Jaynes–Cummings–Hubbard model on the lattice of corner-sharing octahedra at filling 2

Each site of the infinite lattice of corner-sharing octahedra (the anion sites of a cubic perovskite) holds any number of photons a, and one two-level atom with lowering operator σ, so that n = a†a + σ†σ counts excitations. A site has 8 neighbours.
H = −Σ_⟨ij⟩ K_ij + Σ u_i, with K_ij = a_i†a_j + h.c. and u = −200(a†σ + σ†a).
Bound e, the lowest energy per site at mean density ⟨n⟩ = 2.

Bounds and percentage ranges are rounded outwards (lower ends down, upper ends up), and the tail's coefficients down. Gaps and other percentages come from the printed numbers.

Anderson's bound writes H as a sum of overlapping cluster Hamiltonians h, each at least its lowest level. A chemical potential handles the density: replacing u by v = u + 80n shifts e by 160. Each h conserves N = Σ n, so small N can be diagonalized (levels at or near the minimum are rounded down, to certified floors). For the tail of large N, h is bounded by a sum of one-site floors, since ±K_ij ≤ n_i + n_j, and a tangent to the lower polariton, −200√n, gives u ≥ −825/4 − (1600/33)n.
A bond has h = −K₁₂ + (1/8)(v₁ + v₂). For N = 0…6 the lowest levels are 0, −15.505, −30.099, −31.882, −32.4777, −31.884, −30.49. For whole n the floor is (97/33)n − 25.782 ≥ 2.9n − 25.782 on each end, so h ≥ 2.9N − 51.564, which is at least −31.264 from N = 7 on. So e ≥ −160 + 4 × (−32.4777) ≥ −289.911.

Trial states bound e from above. The best Gutzwiller product of one-site states that was found has probabilities P(0), P(1), … ≈ <0.001, 0.215, 0.589, 0.178, 0.017, 0.001, <0.001, … with |⟨a⟩| = 1.06 and |⟨σ⟩| = 0.38. From its unrounded amplitudes, on-site energy −278.4377 and hopping −8.9608 give e ≤ −287.398. Products of clusters of 2 sites, holding 1/8 of the bonds, give −287.413. Those of 3 sites, holding 1/4 of the bonds, give −287.430.

In the table, a cluster's bonds first have equal weights within a class, each with its share of its ends. Then each u, n and bond gets its own weight. The chemical potential is optimized for every entry. Sectors up to the listed N are certified one by one, on symmetric states, which hold the lowest level by Perron–Frobenius. An asterisk means that the tail's floor is reached, so a higher N could do better. Gaps from the reweighted bounds to −287.430 are relative to T = 8.97, the size of the hopping energy in the cluster product.
clusters | sites | N ≤ | states in the largest sector | e ≥ (equal) | e ≥ (reweighted) | gap | seconds
bonds | 2 | 18 | 37 | −289.911 | −289.911 | 28% | 0.05
pairs of adjacent bonds | 3 | 17 | 596 | −289.035 | −288.972 | 17% | 1
triangles | 3 | 11 | 92 | −288.959 | −288.959 | 17% | 0.1
two triangles on one bond | 4 | 22 | 7624 | −288.557 | −288.532* | 12% | 6

For the two triangles on one bond, leaving the weights of n, of u or of the bonds unoptimized gives −288.556, −288.557 or −288.547. With all weights free, also making equivalent sites agree on every P(n) up to n = 5 gives −288.530. Thus −288.530 ≤ e ≤ −287.430, and the Gutzwiller bound is too high by 0.35% to 13% of T.

With the hopping scaled by s, using reweighted triangles:
s | e ≥ | Gutzwiller e ≤
1/4 | −283.283 | −282.842
1/2 | −284.654 | −283.497
3/4 | −286.652 | −285.263
5/4 | −291.426 | −289.709
3/2 | −293.986 | −292.124
2 | −299.277 | −297.148
As e is concave in s, the true hopping energy at s = 1 is at least (−299.277 + 287.43)/1 = −11.847 and at most (−287.43 + 284.654)/0.5 = −5.552.